A random-field ferromagnet on the Cairo pentagonal lattice, repeating every 24 sites

The infinite Cairo pentagonal lattice has sites (0,0), (4,4) of type A and (1,−3), (−3,−1), (3,1), (−1,3) of type B, repeated with periods (8,0) and (0,8), with metric R² = x² + y². Spins σ = ±1 have H = −Σ J σσ′ − Σ η σ, with bonds on the pairs at R² = 8 and those at 10. The couplings have periods (16,0) and (0,16). A cell's sites are a (1,−3), b (9,−3), c (−3,−1), d (5,−1), e (0,0), f (8,0), g (3,1), h (11,1), i (−1,3), j (7,3), k (4,4), l (12,4), m (1,5), n (9,5), o (−3,7), p (5,7), q (0,8), r (8,8), s (3,9), t (11,9), u (−1,11), v (7,11), w (4,12), x (12,12). Two letters name a bond, which may cross into the next cell. Unless listed, J = 1 and η = 0.

Sample 1: η = −1 on b; η = 1 on k; η = −2 on l, n; η = 2 on d; η = 3 on a; η = −4 on e, q; η = 4 on f.
Sample 2: η = −1 on b, j, l, o; η = 1 on e, i, s, v; η = −2 on f; η = 2 on a, h, u; η = −3 on r; η = −4 on x.
Sample 3: η = −1 on q, t; η = 1 on e, f, h, i, w; η = −2 on n; η = 2 on k; η = −3 on o; η = 3 on b, m, x.
Sample 4: η = −1 on a, d, h, i, u; η = 1 on b; η = −2 on j, l, t; η = 2 on s; η = −3 on p; η = 3 on k, v.

Bound each sample's ground-state energy per cell, E₀, over all configurations of the infinite lattice.

Per cell, E = −S + 2W, where S is the sum of the strengths |J| and |η|, and W is that sum over the broken (positive) terms. A path of bonds between opposite fields, written [a…b], must break a bond or an end's field. If such paths are weighted so that those through each term add to at most its strength, their total weight is at most W. Those tried here repeat no letter and have at most 6 terms.

Sample 1 has S = 63. Its shortest candidates have 3 terms ([ae], [bf]), and the best weights give W ≥ 2. Breaking ae, bf in every cell would pay for these, but gives [auq] no break. Allowing up to 4, 5, 6 terms (10, 29, 64 candidates) gives 7, 8, 9.
The certificate puts weight 1 on [ae], [bf], [auq], [dge], [fhl], [fjn], [kmq], [awsq], [dwvrn]. So E₀ ≥ −63 + 2·9 = −45.
Setting σ = +1 only on d, f breaks bf, dg, dw, fh, fj, a, k (a single letter is a field), so W = 9 and E₀ = −45. The shortest paths proved 22% of W.

Sample 2 has S = 63. Its shortest candidates have 3 terms ([bv], [fh], [hl], [il], [rv], [ux]), and the best weights give W ≥ 4. Breaking fh, ux, l, v in every cell would pay for these, but gives [ecx] no break. Allowing up to 4, 5 terms (20, 60 candidates) gives 7, 10.
The certificate puts weight 1 on [fh], [hl], [rv], [ux], [oqu], [rps], [aecx], [awvb], [egdf], [imkj]. So E₀ ≥ −63 + 2·10 = −43.
Setting σ = −1 on the whole cell breaks a, e, h, i, s, u, v, so W = 10 and E₀ = −43. The shortest paths proved 40% of W. A ground state can break terms with spare strength only at zero density, and here these are au, bf, bx, ch, dw, ei, fj, gk, il, jn, kp, ln, lo, mq, nr, ot, qs, rt, sw, tx, r, x.

Sample 3 has S = 63. Its shortest candidates have 3 terms ([mq], [tx]), and the best weights give W ≥ 2. Breaking mq, tx in every cell would pay for these, but gives [fjn] no break. Allowing up to 4, 5 terms (15, 50 candidates) gives 6, 7.
The certificate puts weight 1 on [fjn], [hln], [ilo], [mqo], [otx], [qux], [bvrt]. So E₀ ≥ −63 + 2·7 = −49.
Setting σ = +1 on the whole cell breaks n, o, q, t, so W = 7 and E₀ = −49. The shortest paths proved 29% of W.

Sample 4 has S = 63. Its shortest candidates have 3 terms ([jk], [kp], [ps]), and the best weights give W ≥ 3. Breaking jk, kp, ps in every cell would pay for these, but gives [aws] no break. Allowing up to 4, 5 terms (17, 48 candidates) gives 8, 9.
The certificate puts weight 1 on [jk], [kp], [ps], [awv], [bxt], [dgk], [squ], [trv], [jfbv]. So E₀ ≥ −63 + 2·9 = −45.
Setting σ = +1 only on v breaks bv, rv, vw, b, k, s, so W = 9 and E₀ = −45. The shortest paths proved 33% of W.

All this took 0.2 s, with the cell's paths already listed.